Power iteration with two-sided bounds for Rydberg atoms with blockade on an open chain of four sites

The bonds ⟨ij⟩ are 1–2, 2–3, 3–4. Each atom is 0 or 1 (excited, at energy δ), and bonded atoms are never both excited. Each allowed flip has amplitude −g. Enclose the lowest eigenvalue E₀ for
  (a) g = 1 on sites 1, 4 and 3 elsewhere; δ = 1 on sites 1, 4 and 0 elsewhere
  (b) g = 1; δ = 1
  (c) g = 2; δ = −3

Bounds are rounded outwards (lower ones down, upper ones up). Percentages come from the rounded numbers as printed.

(a) No off-diagonal element is positive, so by Perron–Frobenius some ground state is nonnegative and has every symmetry. Up to the site permutation (1 4)(2 3), the amplitudes (with their weights) are ψ₁ on 0000 (1), ψ₂ on 1000 (2), ψ₃ on 0100 (2), ψ₄ on 1010 (2), ψ₅ on 1001 (1). The weight w counts the configurations that share an amplitude. H is symmetric for the squared norm Σ wψ², and ⟨H⟩ = Σ wψ(Hψ)/Σ wψ². On the amplitudes, H acts as
  (Hψ)₁ = −2ψ₂ − 6ψ₃
  (Hψ)₂ = −ψ₁ + ψ₂ − 3ψ₄ − ψ₅
  (Hψ)₃ = −3ψ₁ − ψ₄
  (Hψ)₄ = −3ψ₂ − ψ₃ + ψ₄
  (Hψ)₅ = −2ψ₂ + 2ψ₅

For any positive ψ, E₀ lies between the least and the greatest ratio Hψ/ψ (Collatz–Wielandt), taken entry by entry. A well-chosen constant minus H amplifies the ground state. Apply 2 − H repeatedly, removing common factors. Each row gives valid bounds, rounded outwards, with the first entry that sets each, and the best are kept:
ψ | Hψ | least ratio | greatest ratio
(1, 1, 1, 1, 1) | (−8, −4, −4, −3, 0) | −8.0000 (ψ₁) | 0.0000 (ψ₅)
(10, 6, 6, 5, 2) | (−48, −21, −35, −19, −8) | −5.8334 (ψ₃) | −3.5000 (ψ₂)
(68, 33, 47, 29, 12) | (−348, −134, −233, −117, −42) | −5.1177 (ψ₁) | −3.5000 (ψ₅)
(484, 200, 327, 175, 66) | (−2362, −875, −1627, −752, −268) | −4.9756 (ψ₃) | −4.0606 (ψ₅)
The last ψ has ⟨H⟩ = −2838154/593720 ≤ −4.7802.

Hence −4.9756 ≤ E₀ ≤ −4.7802, a gap of 4.1% of the trial energy's depth below the best unsymmetrized configuration (at 0). Numerically (uncertified) E₀ ≈ −4.8021, so the lower bound has 89% of the slack.

(b) Now
  (Hψ)₁ = −2ψ₂ − 2ψ₃
  (Hψ)₂ = −ψ₁ + ψ₂ − ψ₄ − ψ₅
  (Hψ)₃ = −ψ₁ + ψ₃ − ψ₄
  (Hψ)₄ = −ψ₂ − ψ₃ + 2ψ₄
  (Hψ)₅ = −2ψ₂ + 2ψ₅

Apply 2 − H repeatedly:
ψ | Hψ | least ratio | greatest ratio
(1, 1, 1, 1, 1) | (−4, −2, −1, 0, 0) | −4.0000 (ψ₁) | 0.0000 (ψ₄)
(6, 4, 3, 2, 2) | (−14, −6, −5, −3, −4) | −2.3334 (ψ₁) | −1.5000 (ψ₂)
(26, 14, 11, 7, 8) | (−50, −27, −22, −11, −12) | −2.0000 (ψ₃) | −1.5000 (ψ₅)
(102, 55, 44, 25, 28) | (−198, −100, −83, −49, −54) | −1.9600 (ψ₄) | −1.8181 (ψ₂)
(402, 210, 171, 99, 110) | (−762, −401, −330, −183, −200) | −1.9299 (ψ₃) | −1.8181 (ψ₅)
The last ψ has ⟨H⟩ = −645838/339988 ≤ −1.8995.

Hence −1.9299 ≤ E₀ ≤ −1.8995, a gap of 1.6% of the trial energy's depth below the best unsymmetrized configuration (at 0). Numerically E₀ ≈ −1.8997, so the lower bound has over 99% of the slack.

(c) Now
  (Hψ)₁ = −4ψ₂ − 4ψ₃
  (Hψ)₂ = −2ψ₁ − 3ψ₂ − 2ψ₄ − 2ψ₅
  (Hψ)₃ = −2ψ₁ − 3ψ₃ − 2ψ₄
  (Hψ)₄ = −2ψ₂ − 2ψ₃ − 6ψ₄
  (Hψ)₅ = −4ψ₂ − 6ψ₅

Apply −2 − H repeatedly:
ψ | Hψ | least ratio | greatest ratio
(1, 1, 1, 1, 1) | (−8, −9, −7, −10, −10) | −10.0000 (ψ₄) | −7.0000 (ψ₃)
(6, 7, 5, 8, 8) | (−48, −65, −43, −72, −76) | −9.5000 (ψ₅) | −8.0000 (ψ₁)
(36, 51, 33, 56, 60) | (−336, −457, −283, −504, −564) | −9.4000 (ψ₅) | −8.5757 (ψ₃)
(264, 355, 217, 392, 444) | (−2288, −3265, −1963, −3496, −4084) | −9.1982 (ψ₅) | −8.6666 (ψ₁)
The last ψ has ⟨H⟩ = −8328284/920388 ≤ −9.0486.

Hence −9.1982 ≤ E₀ ≤ −9.0486, a gap of 4.9% of the trial energy's depth below the best unsymmetrized configuration (at −6). Numerically E₀ ≈ −9.0554, so the lower bound has 95% of the slack.